Heat-bath dynamics of a binary source with two bits of memory

A doubly infinite stationary sequence of bits continues with a 1 after 00, 01, 10 and 11 with probabilities 3/4, 1/3, 1/4 and 2/3. At rate 1 each site is redrawn given all the others. Bound the generator's gap Δ in equilibrium.

All bounds are rounded outwards (lower ones down, upper ones up), and net rates are rounded down. The percentage width comes from the printed bounds.

Minus the generator is H = Σhᵢ, with projectors hᵢ = 1 − (conditional average over site i). In each context, with a dot for that site, the odds of 0:1 are
1:24 in 00·00
3:8 in 00·01 00·11 01·11 10·00 11·00 11·10
3:2 in 00·10 01·00 01·10
27:2 in 01·01 10·10
27:8 in 10·01 10·11 11·01
3:32 in 11·11

Path coupling gives Δ ≥ κ if a one-site difference between two copies always heals faster, by κ, than it spreads. It spreads to a neighbour at the difference of that neighbour's two flip rates. The worst contexts, one for each net rate:
context | healing rate | spreading rates at offsets −2,−1,1,2 | net
0101·0101 | 1 | 18/55, 210/319, 210/319, 192/385 | −1.15
0100·0011 | 1 | 48/145, 210/319, 210/319, 192/385 | −1.15
0101·0111 | 1 | 18/55, 210/319, 24/35, 192/385 | −1.17
1000·0011 | 1 | 192/385, 14/25, 210/319, 192/385 | −1.22
1100·0011 | 1 | 192/385, 210/319, 210/319, 192/385 | −1.32
So it fails.

H² is H plus anticommutators, and only nearby ones can be negative. They obey {hᵢ,hⱼ} ≥ −c(hᵢ + hⱼ), with c the largest canonical correlation below 1 between the two sites, given the rest. The leading cases at each distance, one for each nonzero value:
context | joint weights | c²
00··00 | [[1,24], [24,16]] | 560²/(25·40·25·40) = 196/625
00··01 | [[9,24], [216,16]] | 5040²/(33·232·225·40) = 588/1595
01··10 | [[81,6], [6,16]] | 1260²/(87·22·87·22) = 44100/101761
01··11 | [[81,24], [6,64]] | 5040²/(105·70·87·88) = 144/319
11··11 | [[81,24], [24,256]] | 20160²/(105·280·105·280) = 576/1225
00·0·01 | [[9,24], [216,64]] | 4608²/(33·280·225·88) = 12288/105875
00·0·10 | [[9,6], [216,16]] | 1152²/(15·232·225·22) = 3072/39875
00·1·00 | [[9,6], [6,16]] | 108²/(15·22·15·22) = 324/3025
00·1·11 | [[9,24], [6,64]] | 432²/(33·70·15·88) = 1296/21175
01·0·01 | [[81,216], [54,16]] | 10368²/(297·70·135·232) = 9216/55825
01·0·10 | [[81,54], [54,4]] | 2592²/(135·58·135·58) = 2304/21025
10·0·01 | [[81,216], [216,64]] | 41472²/(297·280·297·280) = 36864/148225
So c ≤ 24/35 and 192/385 at distances 1 and 2: H² ≥ (1 − 2Σc)H has coefficient −1.37 and fails.

The transfer matrix on 00, 01, 10, 11 is [[3,9,0,0], [0,0,8,4], [9,3,0,0], [0,0,4,8]]/12. From (x − 1)(12x³ + x² + x − 2) = 0 its top eigenvalue is 1, with eigenvector (1, 1, 1, 1). So P(000) = 1/16, P(001) = 3/16, P(010) = 1/6, P(011) = 1/12, P(100) = 3/16, P(101) = 1/16, P(110) = 1/12, P(111) = 1/6.

Upper bounds. A test function Σₓe^(ikx)uₓ gives Δ ≤ f/S, its Dirichlet form over its variance, per site. Below, [w] is 1 where the string w occurs and 0 elsewhere. For u = [00] at k = 2π/3, f sums probability × rate × |change|² over one direction of each move that contributes: 00(1→0)00 3/32 × 1/25 × 1; 00(1→0)01 1/32 × 3/11 × 1; 00(1→0)10 1/48 × 3/5 × 1; 00(1→0)11 1/24 × 3/11 × 1; 10(1→0)00 1/32 × 3/11 × 1; 10(1→0)01 1/96 × 27/35 × 1; 10(1→0)10 1/144 × 27/29 × 1; 10(1→0)11 1/72 × 27/35 × 1; 01(1→0)00 1/48 × 3/5 × 1; 01(1→0)01 1/144 × 27/29 × 1; 11(1→0)00 1/24 × 3/11 × 1; 11(1→0)01 1/72 × 27/35 × 1. S is the Fourier sum of the covariances at all distances. The best few distinct bounds from each length of string, with k the best multiple of π/2 or π/3 for each u:
u | mean | covariance at distance 0, 1, … | k | S | f | Δ ≤
[0] | 1/2 | 1/4, 0, −1/48 | 2π/3 | 7/18 | 0.1486 | 0.383
[00] | 1/4 | 3/16, 0, −3/64 | 2π/3 | 1/3 | 0.111 | 0.333
[11] | 1/4 | 3/16, 5/48, 7/144 | 0 | 55/96 | 0.233 | 0.407
[010] | 1/6 | 5/36, −1/36, 0 | 2π/3 | 43/162 | 0.0981 | 0.370
[111] | 1/6 | 5/36, 1/12, 5/108 | 0 | 103/216 | 1339/6930 | 156/385
[1001] | 9/64 | 495/4096, −81/4096, −81/4096, 135/4096 | 2π/3 | 135/512 | 0.0928 | 0.352
Optimizing u on 3, 4, 5, 7, 9 sites (4, 8, 16, 64, 256 parameters, 0.8 s) gives Δ ≤ 0.254, 0.246, 0.244, 0.242, 0.242 at k = 31π/48.

Lower bounds. Let εₘ be the least nonzero level of m consecutive terms with the worst fixed boundary. Terms more than 2 apart commute, so their products are ≥ 0, and ‖h‖ ≤ 1. Squaring the block and adding its translates, as Knabe did, then gives Δ ≥ (mεₘ − 2²)/(m − 2), which no length below makes positive. A semidefinite program also finds a γ for which H² − γH splits into positive m-term pieces and positive distant products, so Δ ≥ γ.
m | largest matrix | εₘ ≥ | that boundary | unknowns in the program | γ | seconds
3 | 8 | 0.3088 | 00…10 | 96 | 0.158 | 0.09
4 | 16 | 0.2852 | 00…00 | 448 | 0.190 | 0.2
5 | 32 | 0.2666 | 00…01 | 1920 | 0.212 | 2
6 | 64 | 0.2552 | 00…10 | 7936 | 0.226 | 91
7 | 128 | 0.2474 | 00…00 | – | not run | 0.1
8 | 256 | 0.2452 | 00…01 | – | not run | 0.8

So 0.226 ≤ Δ ≤ 0.242, a width of 6.6% of the upper bound.